Ising network of six spins with a staggered mode

With Pauli matrices X, Y, Z, and no cut-off on the quanta, whose energy is the unit,
H = h + a†a + gV(a + a†), g = 0.4,
h = X₁ + X₂ + X₃ + X₄ + X₅ + X₆ + 0.5(Z₁Z₂ + Z₁Z₄ + Z₂Z₃ + Z₂Z₄ + Z₂Z₅ + Z₃Z₄ + Z₃Z₆ + Z₄Z₅ + Z₅Z₆),
V = Z₁ − Z₂ + Z₃ − Z₄ + Z₅ − Z₆.
Enclose the lowest energy E.

Bounds are rounded outwards (lower ones down, upper ones up). Gaps come from the printed numbers.

h has the lowest level −6.528. With |A|² = A†A, dropping |a + gV|² leaves h − 0.16V² ≥ −10.390, where
V² = 6 − 2(Z₁Z₂ − Z₁Z₃ + Z₁Z₄ − Z₁Z₅ + Z₁Z₆ + Z₂Z₃ − Z₂Z₄ + Z₂Z₅ − Z₂Z₆ + Z₃Z₄ − Z₃Z₅ + Z₃Z₆ + Z₄Z₅ − Z₄Z₆ + Z₅Z₆).
The bound ignores the commutators
C = [h, V] = −2i(Y₁ − Y₂ + Y₃ − Y₄ + Y₅ − Y₆),
D = [V, C] = −4(X₁ + X₂ + X₃ + X₄ + X₅ + X₆),
C†C = 24 − 8(Y₁Y₂ − Y₁Y₃ + Y₁Y₄ − Y₁Y₅ + Y₁Y₆ + Y₂Y₃ − Y₂Y₄ + Y₂Y₅ − Y₂Y₆ + Y₃Y₄ − Y₃Y₅ + Y₃Y₆ + Y₄Y₅ − Y₄Y₆ + Y₅Y₆).

Eigenstates have ⟨[H, Va]⟩ = ⟨(C − V)a − gV²⟩ = 0. Adding cg times this and its adjoint turns the square into |a + g(1 − c)V − gcC|², and leaves h − g²[(1 + c²)V² − c(1 − c)D + c²C†C]. Its lowest level, a lower bound on E for any c, is at least −10.364 at c = 0.02, −10.354 at 0.03, −10.340 at 0.05, −10.341 at 0.1 and −10.395 at 0.15 (near the best of eleven values tried, 30 ms in all). For c = 0.05 the operator is
h − 0.1604V² + 0.0076D − 0.0004C†C = −0.972 + 0.9696(X₁ + X₂ + X₃ + X₄ + X₅ + X₆) + 0.0032(Y₁Y₂ − Y₁Y₃ + Y₁Y₄ − Y₁Y₅ + Y₁Y₆ + Y₂Y₃ − Y₂Y₄ + Y₂Y₅ − Y₂Y₆ + Y₃Y₄ − Y₃Y₅ + Y₃Y₆ + Y₄Y₅ − Y₄Y₆ + Y₅Y₆) + 0.8208(Z₁Z₂ + Z₁Z₄ + Z₂Z₃ + Z₂Z₅ + Z₃Z₄ + Z₃Z₆ + Z₄Z₅ + Z₅Z₆) − 0.3208(Z₁Z₃ + Z₁Z₅ − Z₁Z₆ + Z₂Z₆ + Z₃Z₅ + Z₄Z₆) + 0.1792Z₂Z₄.

The adiabatic bound works with the coordinate q = (a + a†)/2 instead. The zero-point energy of an oscillator of frequency κ gives a†a ≥ (1 − κ²)q² − (1 − κ)/2, and what is left can be minimized at each q. The lowest level of h + 0.8qV is concave in q, so it lies above its chords, and its slope is at most 4.8 in size. At q = 0, ±0.4, …, ±2.8 it is at least −6.529, −7.479, −8.996, −10.658, −12.394, −14.174, −15.983, −17.813. With κ = 0.05 the worst piece is −5.129 − 4.5225q + 0.9975q² − 0.475, at q ≈ 2.267, so E ≥ −10.731. A finer and wider grid gives −10.728 at κ = 0.05, and a coherent state at q = 2.3 gives E ≤ −10.237.

Ritz gives −7.483 with 1 quantum, −8.258 with 2, −9.275 with 4, −10.083 with 8 and −10.25524 with 16. From below, E ≥ x if every 64×64 pivot Fₙ = h + n − x − (n + 1)g²VFₙ₊₁⁻¹V is positive, where a completed square shows Fₙ ≥ n/2 for large n. With that and Ritz at 41 quanta, E is in [−10.2555426, −10.2555425] (0.2 s). Relative to the shift from h's level (≈ 3.73) the gaps are 3.6% (square), 2.3% (commutator) and 13% (adiabatic).

uncertified means | h | V² | D | C†C
lowest level at c = 0 | −5.36 | 31.43 | 9.48 | 18.27
at c = 0.05 | −5.30 | 31.78 | 9.09 | 18.89
Ritz state, with ⟨a†a⟩ ≈ 5.1 | −5.12 | 32.62 | 7.99 | 23.34

As g varies, with the lower bounds on the left:
g | square | commutator (c) | adiabatic (κ) | E | coherent state
0.1 | −6.666 | −6.641 (0.25) | −6.693 (0.7) | [−6.607, −6.606] | −6.528
0.2 | −7.169 | −7.097 (0.2) | −7.275 (0.25) | [−6.967, −6.966] | −6.845
0.3 | −8.331 | −8.257 (0.1) | −8.574 (0.1) | [−8.129, −8.128] | −8.097
0.4 | −10.390 | −10.340 (0.05) | −10.728 (0.05) | [−10.256, −10.255] | −10.237
0.6 | −17.095 | −17.061 (0.03) | −17.508 (0) | [−17.015, −17.014] | −17.006
0.8 | −26.938 | −26.914 (0.02) | −27.380 (0) | [−26.883, −26.882] | −26.878